Casimir bounds for spins 1/2 on a polyhedron of 10 triangles and 2 quadrilaterals

All 9 sites have spin s = 1/2. H = Σ J Sᵢ·Sⱼ over 19 bonds:
J = 1 on the path 1–2–…–9, 1–7, 1–8, 2–5, 3–5, 3–6, 3–8, 4–6, 5–7, 6–8, 6–9, 7–9
Bound E₀, the lowest of its 512 energies, by splitting H into solvable pieces.

Bounds are rounded outwards (lower ones down, upper ones up). Gaps, the slack and its shares come from the printed numbers.

If H is a sum of pieces, E₀ is at least the sum of their lowest eigenvalues. S(A) sums the spins on the sites A, so S(A)² = Σ s(s+1) + 2Σ Sᵢ·Sⱼ. Two such spins of sizes a and b, coupled to c (written a ⊗ b → c), have S(A)·S(B) = [c(c+1) − a(a+1) − b(b+1)]/2. Images are under the 4 symmetries generated by (3 5)(7 8) and (1 2)(3 7)(4 9)(5 8).

Minimizing each bond, E₀ ≥ −19×(1/2)×(1/2 + 1) = −14.25. That would need S₆·S(3,4,5,7,8,9) = −6×0.75 = −4.5, below its minimum −2.

A star is a site with some of its neighbours. A linear program shares the couplings among stars:
  0.5 S₆·S(3,4,5,7,8,9) ≥ −0.5×(1/2)×(3 + 1) = −1
  0.5 S₃·S(2,4,5,6,8) ≥ −0.5×(1/2)×(5/2 + 1) = −0.875; likewise S₅·S(2,3,4,6,7), S₇·S(1,5,6,8,9) and S₈·S(1,3,6,7,9)
  0.5 S₁·S(2,7,8) ≥ −0.5×(1/2)×(3/2 + 1) = −0.625; likewise S₂·S(1,3,5)
  0.5 S₄·S(3,5,6) ≥ −0.5×(1/2)×(3/2 + 1) = −0.625; likewise S₉·S(6,7,8)
Pairs in several pieces get their full J: 2×0.5 = 1 on 1–2, 1–7, 3–4, 3–5, 3–6, 3–8, 4–6 (and pairs equivalent by symmetry). So E₀ ≥ −1 − 4×0.875 − 2×0.625 − 2×0.625 = −7. No weights do better: ⟨Sᵢ·Sⱼ⟩ = −0.75 on 1–2; −0.25 on 1–7, 1–8, 2–3, 2–5, 3–6, 3–8, 5–6, 5–7, 6–7, 6–8; −0.375 on 3–4, 4–5, 7–9, 8–9; −0.625 on 3–5, 7–8; −0.5 on 4–6, 6–9 obeys all such inequalities at this energy. But it makes S(3,4,5,6)² = 3 + 2×(−2×0.375 − 0.625 − 2×0.25 − 0.5) = −1.75, below its minimum 0.

Adding triangles and tetrahedra:
  0.25 S₁·S(2,7) ≥ −0.25×(1/2)×(1 + 1) = −0.25; likewise S₁·S(2,8), S₂·S(1,3) and S₂·S(1,5)
  0.25 S(1,7,8)² ≥ 0.25×(1/2)×(3/2) = 0.1875; likewise S(2,3,5)²
  0.25 S₃·S(2,8) ≥ −0.25×(1/2)×(1 + 1) = −0.25; likewise S₅·S(2,7), S₇·S(1,5) and S₈·S(1,3)
  0.25 S(3,4,5)² ≥ 0.25×(1/2)×(3/2) = 0.1875; likewise S(7,8,9)²
  0.25 S(3,4,6)² ≥ 0.25×(1/2)×(3/2) = 0.1875; likewise S(4,5,6)², S(6,7,9)² and S(6,8,9)²
  0.25 S(3,6,8)² ≥ 0.25×(1/2)×(3/2) = 0.1875; likewise S(5,6,7)²
Pairs in several pieces get their full J: 4×0.25 = 1 on 1–2; 0.5 + 2×0.25 = 1 on 1–7, 3–8; 2×0.5 = 1 on 3–4, 3–5, 3–6, 4–6 (and pairs equivalent by symmetry). Subtract the squares' s(s+1) terms, 7.5×0.75 = 5.625. So E₀ ≥ −4×0.25 + 2×0.1875 − 4×0.25 + 2×0.1875 + 4×0.1875 + 2×0.1875 − 5.625 = −5.75. Bicliques such as S(3,5)·S(2,4,6) gain nothing.

S(A)², S(B)² and S(A)·S(B) commute, so mixed pieces are solvable too, bonded or not:
  0.3 S₆·S(3,4,5,7,8,9) + 0.1 S(3,4,5,7,8,9)² is least at 1/2 ⊗ 1 → 1/2: 0.3×(−1) + 0.1×2 = −0.1
  0.3 S₃·S(2,4,5,6,8) + 0.05 S(2,4,5,6,8)² is least at 1/2 ⊗ 3/2 → 1: 0.3×(−1.25) + 0.05×3.75 = −0.1875 [4 images]
  0.1 S(3,4,6,8,9)² ≥ 0.1×(1/2)×(3/2) = 0.075; likewise S(4,5,6,7,9)²
  0.5 S₁·S(2,7,8) + 0.05 S(2,7,8)² is least at 1/2 ⊗ 3/2 → 1: 0.5×(−1.25) + 0.05×3.75 = −0.4375 [2 images]
  −0.2 S₃·S(1,7,9) + 0.05 S(1,7,9)² is least at 1/2 ⊗ 1/2 → 1: −0.2×0.25 + 0.05×0.75 = −0.0125 [4 images]
  −0.3 S₄·S(7,8,9) + 0.05 S(7,8,9)² is least at 1/2 ⊗ 3/2 → 2: −0.3×0.75 + 0.05×3.75 = −0.0375 [2 images]
  −0.2 S₁·S(6,9) + 0.05 S(6,9)² is least at 1/2 ⊗ 1 → 3/2: −0.2×0.5 + 0.05×2 = 0 [2 images]
  −0.2 S₁·S₉ ≥ −0.2×(1/2)×(1/2) = −0.05; likewise S₂·S₄
Pairs in several pieces get their full J: 2×0.5 = 1 on 1–2; 2×0.1 − 0.2 = 0 on 1–3, 1–6; 0.5 + 0.3 + 2×0.1 = 1 on 1–7; 4×0.1 − 2×0.2 = 0 on 1–9; 0.3 + 2×0.2 + 3×0.1 = 1 on 3–4, 4–6; 2×0.3 + 0.2 + 2×0.1 = 1 on 3–5, 3–6; 0.2 + 2×0.1 − 2×0.2 = 0 on 3–7; 2×0.3 + 2×0.2 = 1 on 3–8; 2×0.2 + 0.1 − 0.2 − 0.3 = 0 on 3–9; 3×0.2 − 2×0.3 = 0 on 4–9 (and pairs equivalent by symmetry). Subtract the squares' s(s+1) terms, 4×0.75 = 3. So E₀ ≥ −0.1 − 4×0.1875 + 2×0.075 − 2×0.4375 − 4×0.0125 − 2×0.0375 − 2×0.05 − 3 = −4.8.

Any state's mean energy bounds E₀ from above. A collinear state with 2, 4, 7, 8 down frustrates 3–5, 3–6, 5–6, 6–9, 7–8 and gives −14×0.25 + 5×0.25 = −2.25. In a coupled state Sᵢ acts as gᵢS(A) (projection theorem), with g = 1 at first. Joining A to B adds the energy K times the product S(A)·S(B), where K = Σ J gᵢgⱼ over the bonds between them:
  Align S(1,3,9) to 3/2: g = 1/3.
  Align S(4,7) to 1: g = 1/2.
  S(4,7) with S₆, 1 ⊗ 1/2 → 1/2: product (0.75 − 2 − 0.75)/2 = −1, K = 2×1×(1/2) = 1, energy −1; g scales by (2 − 1)/0.75 = 4/3 and −1/3.
  S₂ with S(4,6,7), 1/2 ⊗ 1/2 → 1: product (2 − 0.75 − 0.75)/2 = 0.25, K = 0, energy 0; g scales by 1/2 and 1/2.
  S(2,4,6,7) with S₅, 1 ⊗ 1/2 → 1/2: product (0.75 − 2 − 0.75)/2 = −1, K = 1×(1/2) + 2×1×(1/3) + 1×(−1/6) = 1, energy −1; g scales by (2 − 1)/0.75 = 4/3 and −1/3.
  S(2,4,5,6,7) with S₈, 1/2 ⊗ 1/2 → 1: product (2 − 0.75 − 0.75)/2 = 0.25, K = 1×(−2/9) + 1×(4/9) = 2/9, energy 1/18; g scales by 1/2 and 1/2.
  S(1,3,9) with S(2,4…8), 3/2 ⊗ 1 → 1/2: product (0.75 − 3.75 − 2)/2 = −2.5, K = 2×1×(1/3)×(1/3) + 3×1×(2/9)×(1/3) + 3×1×(1/3)×(1/2) + 1×(−1/6)×(1/3) + 2×1×(−1/9)×(1/3) = 22/27, energy −55/27.
So E₀ ≤ −2×1 + 1/18 − 55/27 = −215/54, with S = 1/2.

method | certified E₀ | relative gap to −4.3675
19 bonds | ≥ −14.2500 | 226%
+ 177 stars | ≥ −7.0000 | 60%
+ 14 triangles and tetrahedra | ≥ −5.7500 | 32%
+ 29 bicliques | ≥ −5.7500 | 32%
19 pieces as above | ≥ −4.8000 | 9.9%
best mixed pieces found (0.2 s) | ≥ −4.6573 | 6.6%
SDP, ⟨O†O⟩ ≥ 0 for O linear in the spins (14 moments, <0.1 s) | ≥ −7.2739 | 67%
SDP, O quadratic (127 moments, 0.1 s) | ≥ −4.5435 | 4.0%
collinear | ≤ −2.2500 | 48%
coupled | ≤ −3.9814 | 8.8%
diagonalization (blocks ≤ 48, <0.1 s) | −4.3676 to −4.3675 | 0

Uncertified ⟨Sᵢ·Sⱼ⟩, averaged over images, in the ground state (coupled state in brackets): −0.511 (−0.278) on 1–2, −0.294 (−0.345) on 1–7, −0.184 (−0.280) on 3–4, 0.028 (0.125) on 3–5, −0.067 (−0.074) on 3–6, −0.503 (−0.375) on 3–8, −0.365 (−0.204) on 4–6. The last split's slack, −4.3675 + 4.8 = 0.4325, divides among its pieces by how far their means in that state (from unrounded correlations) exceed their minima:
piece | mean | minimum | share with images
−0.2 S₃·S(1,7,9) + 0.05 S(1,7,9)² | 0.012 | −0.0125 | 23%
0.5 S₁·S(2,7,8) + 0.05 S(2,7,8)² | −0.398 | −0.4375 | 18%
0.3 S₃·S(2,4,5,6,8) + 0.05 S(2,4,5,6,8)² | −0.1693 | −0.1875 | 17%
−0.2 S₁·S₉ | −0.027 | −0.05 | 11%
0.3 S₆·S(3,4,5,7,8,9) + 0.1 S(3,4,5,7,8,9)² | −0.056 | −0.1 | 10%
0.1 S(3,4,6,8,9)² | 0.097 | 0.075 | 10%
−0.3 S₄·S(7,8,9) + 0.05 S(7,8,9)² | −0.025 | −0.0375 | 6%
−0.2 S₁·S(6,9) + 0.05 S(6,9)² | 0.012 | 0 | 6%
Rounding makes the shares total 101%.

Diagonalization finds S = 1/2 for the ground state. It puts other total spins, led by 3/2, above −3.2723, so at least 1.0952 higher.